Ten spin-polarized electrons on Haldane's sphere at 2l = 17 with V₁ repulsion

N = 10 spin-polarized electrons share the 18 orbitals of one Landau level on a sphere, a finite shell with l = 17/2. That is the value 2l = 2 N − 3 of the Moore–Read ν = 1/2 state. With n_m the number of pairs of angular momentum 2l − m (m odd), and Haldane's pseudopotentials V_m as coefficients,
H = n₁.
Bound the ground-state energy E.

After allowing for any numerical error, bounds are rounded outwards (lower ones down, upper ones up), and the certificate's constant down. Gaps come from the printed numbers.

The 9 numbers n_m ≥ 0 sum to 45. Spread evenly over the pair states they give 9.71, the mean energy of all 43,758 states. The occupations 100011111000011110 of the L_z orbitals give E ≤ 7.03. An unrestricted determinant (0.1 s) gives E ≤ 6.64. The best vector in 1,514 occupation states (0.1 s) gives E ≤ 5.43. Gaps to the best upper bound are given as shares of the 4.28 gained below that mean.

Minimizing ⟨H⟩ over mean n_m, under conditions that every state obeys, bounds E from below. The rank-k density multipole has the square G_k = 10 + 2 Σ R_k(m) n_m ≥ 0, where the 6j symbol in R_k(m) = 18(−1)^m{17/2 17/2 17−m; 17/2 17/2 k} makes it a polynomial in x = (17 − m)(18 − m)/161.5 − 1: R₁ = x, R₂ = (969 x² + 6 x − 323)/640. The eight holes form h_m = n_m − (1/9) w_m ≥ 0 pairs in a channel of w_m states, so n₁ ≥ 11/3, n₃ ≥ 29/9, n₅ ≥ 25/9 and so on.
The G_k with k ≤ 2 leave the bound at the trivial 0.
With G₁, …, G₃ alone, the minimum 1.60 has n₁ ≈ 1.607, n₃ ≈ 23.49, n₉ ≈ 8.49 and n₁₁ ≈ 11.42, where R₃ ≈ −0.211, −0.402, 0.416, 0.110 and G₁ = G₂ = G₃ = 0. Dually, with rounded multipliers, every V_m ≥ 0.3043 + 0.9015 R₁ + 0.9453 R₂ + 0.5708 R₃, and Σ R_k n_m ≥ −5, so E ≥ 45·0.3043 − 5·2.4176 ≥ 1.60.
With G₁, …, G₄ alone, the minimum 2.05 has n₁ ≈ 2.058, n₃ ≈ 22.33, n₉ = 646/45, n₁₁ ≈ 4.24 and n₁₇ = 85/42, where R₄ ≈ −0.440, 0.031, −0.361, −0.385, 1.000 and G₁ = G₂ = G₃ = G₄ = 0. Dually, again with rounded multipliers, every V_m ≥ 0.3590 + 0.9351 R₁ + 1.0460 R₂ + 0.6547 R₃ + 0.1847 R₄, so E ≥ 45·0.3590 − 5·2.8205 ≥ 2.05.
With G₁, …, G₈ alone, the minimum 2.17 has n₁ ≈ 2.17, n₃ ≈ 21.85, n₇ ≈ 3.05, n₉ ≈ 8.42, n₁₁ ≈ 7.68, n₁₃ ≈ 0.780 and n₁₇ ≈ 1.04, where R₈ ≈ −0.116, −0.322, −0.197, −0.031, 0.310, −0.361, 1.000 and G₁ = G₂ = G₃ = G₄ = G₇ = G₈ = 0.
With G₁, …, G₁₀ alone, the minimum 2.95 has n₁ ≈ 2.958, n₃ ≈ 18.80, n₅ ≈ 3.54, n₇ ≈ 1.96, n₉ = 731/69, n₁₁ ≈ 2.74, n₁₃ ≈ 3.07 and n₁₇ ≈ 1.33, where R₁₀ ≈ −0.018, −0.244, −0.152, 0.216, −0.197, 0.111, 0.066, 1.000 and G₁ = G₂ = G₃ = G₇ = G₈ = G₉ = G₁₀ = 0.
Each row gives the bound, and the multipole that its minimum violates most, both from unrounded n_m.
conditions | E ≥ | gap | worst multipole | time
G_k, k ≤ 2 | 0.00 | 127% | G₁₁ = −26 | <1 ms
G_k, k ≤ 3 | 1.60 | 89% | G₉ = −9.1 | <1 ms
G_k, k ≤ 4 | 2.05 | 79% | G₇ = −7.3 | 1 ms
G_k, k ≤ 5 | 2.05 | 79% | G₇ = −7.3 | 1 ms
G_k, k ≤ 6 | 2.05 | 79% | G₇ = −7.3 | 1 ms
G_k, k ≤ 8 | 2.17 | 76% | G₉ = −8.7 | 2 ms
G_k, k ≤ 10 | 2.95 | 58% | G₁₁ = −3.1 | 2 ms
G_k, k ≤ 12 | 3.12 | 54% | all ≥ 0 | 3 ms
all G_k, holes | 3.66 | 41% | all ≥ 0 | 6 ms

A rounded certificate for the full linear program subtracts
h₁
from H, leaving the constant 3.6666 and pair energies ≥ 0.0000. So E ≥ 0 + 3.6666 ≥ 3.66. The best trial state's excess of 1.77 over that sits, by unrounded values, in h₁ (100%).

For cubic O, O†O + OO† has no three-body part, so it constrains the n_m too. Its positivity for O = a†a†a† (T1: 21 blocks up to 3×3, 50 ms) gives 4.02 (gap 33%). Adding O = a†a†a (T2: 25 blocks up to 9×9, 0.1 s) gives 4.87 (gap 13%). In all, 4.87 ≤ E ≤ 5.43, with the lower bound from the run with T2, whose own certificate isn't printed.

The mean n_m at each optimum, and the structure factor from all the unrounded n_m (uncertified):
m | x | spread evenly | linear program | + T1, T2 | best trial
1 | 0.68 | 9.71 | 3.67 | 4.87 | 5.42
3 | 0.30 | 8.53 | 17.96 | 13.77 | 12.67
5 | −0.03 | 7.35 | 3.47 | 6.98 | 7.35
7 | −0.32 | 6.18 | 3.56 | 4.21 | 5.00
9 | −0.55 | 5.00 | 9.82 | 5.49 | 5.24
11 | −0.74 | 3.82 | 2.20 | 5.39 | 4.83
13 | −0.88 | 2.65 | 1.82 | 3.19 | 3.04
15 | −0.96 | 1.47 | 1.27 | 0.99 | 1.26
17 | −1.00 | 0.29 | 1.23 | 0.11 | 0.20
G_k/10 for k = 1, …, 12, linear program: 0.11, 0, 0, 0.66, 1.56, 2.21, 0, 0, 0, 0, 0, 1.21.
+ T1, T2: 0.00, 0.10, 0.24, 0.62, 1.67, 0.93, 0.55, 0.32, 0.18, 0.18, 0.29, 0.48.
Best trial: 0.02, 0.13, 0.29, 0.72, 1.39, 0.88, 0.57, 0.37, 0.25, 0.25, 0.33, 0.45.

With the same H and other fluxes:
2l | E ≥ | E ≤
15 | 7.25 | 7.26
16 | 5.83 | 6.46
17 | 4.87 | 5.43
18 | 4.00 | 4.56
The cusp E(16) + E(18) − 2E(17) lies between −1.03 and 1.28, which leaves its sign open.